Borromean windows of AABB and its parts, in Yukawa wells

Particles move in the three-dimensional continuum at zero total momentum, with H = Σkᵢpᵢ² + gΣxᵢⱼ v(rᵢⱼ), p = −i∇ and v(r) = −exp(−r)/r. Here k = ħ²/2m is 1/10 for A and 1 for B, and x is 0 for AA, 1 for AB and 1.8 for BB. Like particles are bosons. For AAB, ABB and AABB, numbered as written, bound the critical g above which H has negative spectrum. Which can be bound while none of their parts is?

Bounds are rounded outwards (lower ones down, upper ones up), which can only narrow a proved window. The table's ratios come from the printed bounds, and are also rounded outwards.

Counting nodes at zero energy shows that p² + gv first binds at g₀ ∈ [1.6798, 1.6799]. So a pair binds at g₀(kᵢ + kⱼ)/x, which is in [1.847, 1.848] for AB and [1.866, 1.867] for BB.
If the kinetic energy T is at least Σaᵢⱼpᵢⱼ², with each pᵢⱼ conjugate to rᵢⱼ, then H ≥ 0 for g ≤ g₀ min(a/x). The naive shares (kᵢ + kⱼ)/(number of bodies − 1) drop each pair's overall motion, and Hall and Post's (kᵢ + kⱼ)(mᵢ + mⱼ)/Σm do not. Better still, take a simplex with squared edges Dᵢⱼ, put (Dⱼₗ − Dᵢₗ)/2Dᵢⱼ of each spectator's pₗ into pᵢⱼ, match T whenever pᵢ = −pⱼ and the rest vanish, and tune D until a is nearly proportional to x. Shares and their equations are exact rationals, used unrounded, and decimals of a/x are rounded down. In the other direction, a trial state has negative energy above g = ⟨T⟩/⟨−Σxv⟩.

AAB. For AB, the naive a/x = 11/20 gives 0.923, and Hall and Post's 0.5761 gives 0.967. Edges D₁₂ = 10 and D₁₃ = 14 give p₁₂ = (p₁ − p₂)/2 and p₁₃ = (p₁ − p₃)/2 + (1/7)p₂. Matching needs
a₁₂ + (25/98) a₁₃ = 0.2
(1/4) a₁₂ + 1.4133 a₁₃ ≈ 1.1
so T ≈ 0.001512 p₁₂² + 0.7781 (p₁₃² + p₂₃²). Now a/x ≥ 0.7780, and nothing binds up to 1.306. A Gaussian with ⟨r²⟩ ≈ (2.90, 4.05) has ⟨T⟩ ≤ 0.8663 and ⟨Σxv⟩ ≤ −0.4102, so its energy is negative from g = 2.112.

ABB. For AB and BB, the naive a/x = (11/20, 5/9) gives 0.923, and Hall and Post's (1.008, 5/27) gives only 0.311. Edges D₁₂ = 17 and D₂₃ = 24 give p₁₂ = (p₁ − p₂)/2 + (7/34)p₃ and p₂₃ = (p₂ − p₃)/2. Matching needs
(314/289) a₁₂ + (1/4) a₂₃ = 11/10
(288/289) a₁₂ + a₂₃ = 2
so T = (867/1210) (p₁₂² + p₁₃²) + (778/605) p₂₃². Now a/x ≥ (0.7165, 0.7144), and nothing binds up to 1.200. A Gaussian with ⟨r²⟩ ≈ (3.56, 4.92) has ⟨T⟩ ≤ 1.495 and ⟨Σxv⟩ ≤ −0.7687, so its energy is negative from g = 1.945.

AABB. For AB and BB, the naive a/x = (11/30, 10/27) gives 0.615, and Hall and Post's (11/20, 0.1010) gives only 0.169. Edges D₁₂ = 32, D₁₃ = 53 and D₃₄ = 73 give p₁₂ = (p₁ − p₂)/2, p₁₃ = (p₁ − p₃)/2 + (21/106)p₂ + (10/53)p₄ and p₃₄ = (p₃ − p₄)/2. Matching needs
a₁₂ + 0.3645 a₁₃ ≈ 0.2
(1/4) a₁₂ + 1.5844 a₁₃ + (1/4) a₃₄ ≈ 1.1
1.8971 a₁₃ + a₃₄ ≈ 2
so T ≈ 0.003232 p₁₂² + 0.5398 (p₁₃² + p₁₄² + p₂₃² + p₂₄²) + 0.9760 p₃₄². Now a/x ≥ (0.5397, 0.5422), and nothing binds up to 0.906. A Gaussian with ⟨r²⟩ ≈ (2.29, 3.75, 5.10) has ⟨T⟩ ≤ 1.731 and ⟨Σxv⟩ ≤ −1.177, so its energy is negative from g = 1.471.

Sums of correlated Gaussians (their number and time in brackets) give upper bounds. The last column is the critical g relative to the g at which one of the cluster's pairs first binds, so it is at most 1.
cluster | critical g ≥ | ≤, small basis | ≤, large basis | ratio
AAB | 1.306 | 1.581 (8, 0.2 s) | 1.572 (32, 1.1 s) | [0.706, 0.852]
ABB | 1.200 | 1.488 (8, 0.1 s) | 1.468 (32, 1 s) | [0.649, 0.795]
AABB | 0.906 | 1.195 (10, 0.3 s) | 1.187 (48, 11 s) | [0.490, 0.643]
AAB is bound with no bound part for 1.572 < g ≤ 1.847. ABB is bound with no bound part for 1.468 < g ≤ 1.847. AABB is bound with no bound part for 1.187 < g ≤ 1.200.